Lower bounds from smaller clusters, for charges (−2, −1, −2, +5) of masses (5, 1.5, 1.5, 1) in a plane

Four point charges move in a continuous plane, with H = Σ pᵢ²/2mᵢ + Σᵢ<ⱼ qᵢqⱼ/rᵢⱼ and ħ = 1. Particles 1 to 4 have charges −2, −1, −2, +5 and masses 5, 1.5, 1.5, 1. E is the bottom of the spectrum, at zero total momentum. Labels such as 14 name groups of particles. Bound E by splitting H.

Bounds are rounded outwards (lower ones down, upper ones up), with each ν in the sums over pairs rounded down. Gaps, and percentages of them, come from the printed numbers.

If H is split into pieces, E is at least the sum of their ground energies. An attraction −g/r with kinetic energy νk²/2, where the momentum k is conjugate to the separation, has the ground energy −2g²/ν. An isolated pair has ν = 1/mᵢ + 1/mⱼ:
attracting pairs | g | ν | energy alone
14 | 10 | 1.2 | −500/3
24 | 5 | 5/3 | −30
34 | 10 | 5/3 | −120

Drop the repulsions (12, 13, 23) and divide each particle's kinetic energy equally among its attractions. Rounded down, the pairs get ν₁₄ = 8/15; ν₂₄ = ν₃₄ = 1, so E ≥ −2[100/(8/15) + 25/1 + 100/1] = −625.00. Better, particle 4 gives 0.73 to 14 and 0.27 to 34. Then ν₁₄ = 0.93; ν₂₄ = 2/3; ν₃₄ = 0.9366, and E ≥ −2[100/0.93 + 25/(2/3) + 100/0.9366] ≥ −503.60.

At zero total momentum p₁ can be eliminated, and any combination Σcₙpₙ with cⱼ − cᵢ = 1 (and c₁ = 0) is conjugate to the separation of i and j. A semidefinite program picks
k₁₄ = 0.346p₂ + 0.47p₃ + p₄, ν₁₄ = 1.039
k₂₄ = −0.839p₂ + 0.012p₃ + 0.161p₄, ν₂₄ = 1.048
k₃₄ = −0.044p₂ − 0.686p₃ + 0.314p₄, ν₃₄ = 1.35
To three decimals, Σνk² is 0.865p₂² + 0.865p₃² + 1.199p₄² + 0.398p₂·p₃ + 0.399p₂·p₄ + 0.399p₃·p₄, and twice the kinetic energy is 0.867p₂² + 0.867p₃² + 1.2p₄² + 0.4p₂·p₃ + 0.4p₂·p₄ + 0.4p₃·p₄. Unrounded, the latter minus the former is positive semidefinite. So E ≥ −2[100/1.039 + 25/1.048 + 100/1.35] ≥ −388.36.

A triple can also keep part of a repulsion. Each takes a positive part of the kinetic form, which fixes its three ν (rounded here, with their shares of the isolated values; the rest of each is spent in triples that lack that pair). Its energy is at least inf (hφ)/φ for its Hamiltonian h and any φ > 0 (Barta). Here log φ is a polynomial of 255 terms in compactified distances, and Bernstein expansions verify the infimum. With optimized shares:
124: potential −1.5/r₁₄ − 2.8/r₂₄ + 2/r₁₂, with ν₁₄ = 0.1759 (15%), ν₂₄ = 0.6806 (41%), ν₁₂ = 0.3447 (40%). Its pair 14 alone would have −25.58, and the triple is above −30.447.
134: potential −8.5/r₁₄ − 7.9/r₃₄ + 4/r₁₃, with ν₁₄ = 1.011 (84%), ν₃₄ = 1.296 (78%), ν₁₃ = 0.572 (66%). Its pair 14 alone would have −142.9, and the triple is above −194.169.
234: potential −2.2/r₂₄ − 2.1/r₃₄ + 2/r₂₃, with ν₂₄ = 0.5197 (31%), ν₃₄ = 0.3447 (21%), ν₂₃ = 0.3760 (28%). Its pair 34 alone would have −25.59, and the triple is above −27.222.
So E ≥ −30.447 − 194.169 − 27.222 ≥ −251.84.

From above, 200 correlated Gaussians give E ≤ −245.89, in ball arithmetic. Relative to that energy:
pieces | E ≥ | gap | seconds
pairs, equal shares | −625.00 | 154% | –
pairs, tuned shares | −503.60 | 105% | –
pairs, mixed momenta | −388.36 | 58% | 0.02
triples | −251.84 | 2.4% | 150
Thus −251.84 ≤ E ≤ −245.89, from the row for triples. Triples close 96% of the gap that pairs leave.

The rest is uncertified. The triples' own trial energies add up to −249.95, so up to about 32% of their gap comes from bounding them, and the rest from the splitting. With the repulsions dropped, the best triples would give about −376. In the Gaussian state the repulsion is 12.7 (12), 64.8 (13) and 11.4 (23), or 62% of the pairs' gap of 142.47. Each triple's mean in that state exceeds its bound. The last column is the loss, relative to |E|, of the best splitting without that triple and its copies.
triple | mean | excess, over all copies | loss without it
124 | −28.411 | 2.036 | 8.5%
134 | −192.295 | 1.874 | 36%
234 | −25.184 | 2.038 | 6.2%

The relaxations' optimal ⟨1/r⟩, beside the Gaussian state's:
pairs | coupling | pairs' optimum | triples' optimum | Gaussians
12 | +2 | dropped | 7.2 | 6.36
13 | +4 | dropped | 16 | 16.2
14 | −10 | 38.5 | 33 | 32.8
23 | +2 | dropped | 5.8 | 5.71
24 | −5 | 19.1 | 9.1 | 6.85
34 | −10 | 29.6 | 22 | 21.9